Building Bazley's bound for ¹Σ⁺, ³Σ⁺ and ³Π in CH₂⁶⁺ (line with spacings R and 3R/2, R = 1 bohr)

Two electrons move in the continuum around fixed nuclei: H(1), C and H(2) lie on a line in that order, with spacings R and 3R/2, where R = 1. In atomic units Ĥ = h₁ + h₂ + 1/r₁₂, with h = −∇²/2 − 1/r_H(1) − 6/r_C − 1/r_H(2). Energies omit the nuclear repulsion, 6/1 + 6/1.5 + 1/2.5 = 10.4. The point group is C∞v, of whose rotations about the z axis only multiples of 45° are used to sort the states. In each of the sectors ¹Σ⁺ (totally symmetric), ³Σ⁺ and ³Π (transforming like x), the levels are E₀ ≤ E₁ ≤ …, with each multiplet counted once. Which configurations carry the lower bound on E₀?

Bounds are rounded outwards (lower ones down, upper ones up). Gaps and percentages come from the printed numbers.

The states of h below −2.7 are counted by the eigenvalues above 1 of its Birman–Schwinger kernel. Expanding that in 1518 Sturmians, with a bound on the rest, shows that eigenvalue number 15 is at most 0.911, so there are only 14: 6×σ + 3×π + δ. Gaussian orbitals |i⟩ approximate those, and 5×σ + 3×π + δ more, marked °, allow for correlation. Bounds on their residuals prove h ≥ Σ eᵢ|i⟩⟨i| − 2.7(1 − P), where P projects on all 27. These are the main ones used below, with their radius about the centre of charge, their mean inverse distance from each kind of centre (which shows where they sit) and their e:

orbital | √⟨r²⟩ | ⟨1/r_H(1)⟩ | ⟨1/r_C⟩ | ⟨1/r_H(2)⟩ | e
1σ | 0.296 | 1.00 | 6.00 | 0.67 | −19.669
2σ | 0.950 | 1.64 | 1.51 | 0.55 | −6.557
3σ | 1.01 | 0.68 | 1.50 | 0.94 | −6.051
1π | 0.875 | 0.87 | 1.55 | 0.62 | −5.978
4σ | 1.5 | 0.76 | 0.84 | 1.22 | −3.778
5σ | 1.8 | 0.94 | 0.89 | 0.63 | −3.336
2π | 1.6 | 0.73 | 0.77 | 0.64 | −3.297
6σ | 2.1 | 0.62 | 0.76 | 0.46 | −3.010
3π | 2.0 | 0.57 | 0.76 | 0.47 | −2.993
7σ° | 1.3 | 1.67 | 1.12 | 0.74 | −1.363
4π° | 1.7 | 0.70 | 1.16 | 0.53 | −1.105
8σ° | 1.6 | 1.11 | 1.32 | 0.66 | −0.977
9σ° | 1.3 | 0.89 | 1.92 | 0.56 | −0.637
2δ° | 0.97 | 0.85 | 1.79 | 0.60 | −0.010
10σ° | 0.74 | 1.39 | 3.13 | 0.75 | 1.271
6π° | 0.57 | 0.97 | 4.20 | 0.65 | 8.417
11σ° | 0.55 | 1.13 | 9.02 | 0.70 | 11.609

Without repulsion a configuration has its bare energy, the sum of its e. A state with an electron outside P is only known to lie above −19.669 − 2.7 = −22.369, a ceiling on every bound from these orbitals. Bazley's projection restores part of the repulsion: by Cauchy–Schwarz, 1/r₁₂ is at least the operator that is (Q r₁₂ Q)⁻¹ on a set Q of configurations and 0 elsewhere, so that replacement lowers every level. A bound is set either by an eigenvalue of the matrix inside Q or by something left outside. Q starts from the lowest configuration. Each later step adds the lowest one outside if that holds the bound down, and otherwise the one that gains most at that step. The first few give a certificate: with their bare energies D on a diagonal and a rounded matrix M ≥ Q r₁₂ Q, completing squares in D + M⁻¹ − x leaves as many negative ones as there are eigenvalues below x. That is done with the exact M⁻¹ and shown rounded, without terms under 0.0005, and rounding M and x can leave it a little below the table's row for the same configurations. The conclusions use each table's last row, and not these short certificates.

¹Σ⁺ has 11·12/2 (σ⊗σ) + 6·7/2 (π⊗π) + 2·3/2 (δ⊗δ) = 90 configurations. From above, 128 correlated Gaussians give −35.7417, which leaves 3.5963 to recover from bare (1σ)².

added to Q | its bare energy | bound set by | E₀ ≥ | recovered
(1σ)² | −19.669 − 19.669 = −39.338 | Q's matrix | −36.596 | 76.2%
1σ 3σ | −19.669 − 6.051 = −25.720 | Q's matrix | −36.530 | 78.1%
1σ 11σ° | −19.669 + 11.609 = −8.060 | Q's matrix | −36.454 | 80.2%
1σ 9σ° | −19.669 − 0.637 = −20.306 | Q's matrix | −36.418 | 81.2%
1σ 6σ | −19.669 − 3.010 = −22.679 | Q's matrix | −36.373 | 82.4%
1σ 8σ° | −19.669 − 0.977 = −20.646 | Q's matrix | −36.316 | 84.0%
1σ 2σ | −19.669 − 6.557 = −26.226 | Q's matrix | −36.271 | 85.3%
all 90 |  | Q's matrix | −36.015 | 92.4%

For the first three, with x = −36.459:

rows of M | rows of M⁻¹, to four decimals | diagonal of D + M⁻¹ − x
0.365  −0.096  −0.062 | 2.8941  0.3093  0.4298 | 0.0151
−0.096  0.990  −0.066 | 0.3093  1.0528  0.1907 | 11.7918
−0.062  −0.066  0.465 | 0.4298  0.1907  2.2349 | 30.6339

The quadratic form is about 30.634(v₃ + 0.014v₁ + 0.006v₂)² + 11.791(v₂ + 0.026v₁)² + 0.0011v₁². Outside Q nothing is below 1σ 2σ at −26.226, so E₀ ≥ −36.459, against the table's −36.454.

³Σ⁺ has 11·10/2 (σ⊗σ) + 6·5/2 (π⊗π) + 2·1/2 (δ⊗δ) = 71 configurations. From above, 256 correlated Gaussians give −24.9700, which leaves 1.2560 to recover from bare 1σ 2σ.

added to Q | its bare energy | bound set by | E₀ ≥ | recovered
1σ 2σ | −19.669 − 6.557 = −26.226 | 1σ 3σ | −25.720 | 40.3%
1σ 3σ | −19.669 − 6.051 = −25.720 | Q's matrix | −25.125 | 87.7%
1σ 5σ | −19.669 − 3.336 = −23.005 | Q's matrix | −25.095 | 90.0%
1σ 9σ° | −19.669 − 0.637 = −20.306 | Q's matrix | −25.076 | 91.6%
1σ 6σ | −19.669 − 3.010 = −22.679 | Q's matrix | −25.057 | 93.1%
1σ 10σ° | −19.669 + 1.271 = −18.398 | Q's matrix | −25.045 | 94.0%
1σ 7σ° | −19.669 − 1.363 = −21.032 | Q's matrix | −25.039 | 94.5%
all 71 |  | Q's matrix | −24.985 | 98.8%

For the first three, with x = −25.097:

rows of M | rows of M⁻¹, to four decimals | diagonal of D + M⁻¹ − x
0.907  −0.036  −0.236 | 1.1495  0.0639  0.1707 | 0.0205
−0.036  1.011  −0.136 | 0.0639  1.0038  0.0924 | 0.3808
−0.236  −0.136  1.640 | 0.1707  0.0924  0.6420 | 2.7340

The quadratic form is about 2.734(v₃ + 0.062v₁ + 0.034v₂)² + 0.378(v₂ + 0.154v₁)² + 0.0009v₁². Outside Q nothing is below 1σ 4σ at −23.447, so E₀ ≥ −25.097, against the table's −25.095.

³Π has 11·6 (σ⊗π) + 6·2 (π⊗δ) = 78 configurations. From above, 256 correlated Gaussians give −24.3172, which leaves 1.3298 to recover from bare 1σ 1π.

added to Q | its bare energy | bound set by | E₀ ≥ | recovered
1σ 1π | −19.669 − 5.978 = −25.647 | Q's matrix | −24.492 | 86.9%
1σ 3π | −19.669 − 2.993 = −22.662 | Q's matrix | −24.451 | 89.9%
1σ 4π° | −19.669 − 1.105 = −20.774 | Q's matrix | −24.408 | 93.2%
1σ 6π° | −19.669 + 8.417 = −11.252 | Q's matrix | −24.395 | 94.1%
3σ 1π | −6.051 − 5.978 = −12.029 | Q's matrix | −24.388 | 94.7%
3σ 6π° | −6.051 + 8.417 = 2.366 | Q's matrix | −24.385 | 94.9%
2δ° 6π° | −0.010 + 8.417 = 8.407 | Q's matrix | −24.382 | 95.1%
all 78 |  | Q's matrix | −24.332 | 98.9%

For the first three, with x = −24.41:

rows of M | rows of M⁻¹, to four decimals | diagonal of D + M⁻¹ − x
0.866  −0.266  −0.154 | 1.2745  0.2534  0.2356 | 0.0375
−0.266  1.856  −0.557 | 0.2534  0.6604  0.2841 | 2.4084
−0.154  −0.557  1.432 | 0.2356  0.2841  0.8342 | 4.4702

The quadratic form is about 4.470(v₃ + 0.053v₁ + 0.064v₂)² + 2.390(v₂ + 0.100v₁)² + 0.0013v₁². Outside Q nothing is below 1σ 2π at −22.966, so E₀ ≥ −24.41, against the table's −24.408.

Taking out of the full Q every configuration with an orbital of one symmetry lowers the bounds by:

orbitals | ¹Σ⁺ | ³Σ⁺ | ³Π
σ | 3.323 (to bare (1σ)²) | 1.241 (to bare 1σ 2σ) | 1.315 (to bare 1σ 1π)
π | 0.112 | 0.014 | 1.315 (to bare 1σ 1π)
δ | 0.002 | under 0.001 | 0.015

The full bounds took 16 s. In the vector that attains each (uncertified), the slack comes from the projected repulsion and from replacing h by e. Those two parts reach from the unrounded bound up to that vector's own true energy, and so need not add up to the gap to the Gaussians' upper bound. That gap is also given relative to the ionization energy (the ion's ground energy, from a separate trial function, less this level's upper bound: −19.667 + 35.741 = 16.074 for ¹Σ⁺, −19.667 + 24.970 = 5.303 for ³Σ⁺, −19.667 + 24.317 = 4.650 for ³Π).

sector | leading weights | true − projected repulsion | ⟨h₁ + h₂⟩ − bare | gap
¹Σ⁺ | (1σ)² 0.995, 1σ 3σ 0.0021 | 3.5082 − 3.2304 = 0.2778 | 0.0120 | 0.2733 (1.7%)
³Σ⁺ | 1σ 2σ 0.968, 1σ 3σ 0.019, 1σ 5σ 0.0072 | 1.1943 − 1.1822 = 0.0121 | 0.0107 | 0.0150 (0.28%)
³Π | 1σ 1π 0.982, 1σ 3π 0.013, 1σ 4π° 0.0032 | 1.2621 − 1.2508 = 0.0113 | 0.0064 | 0.0148 (0.32%)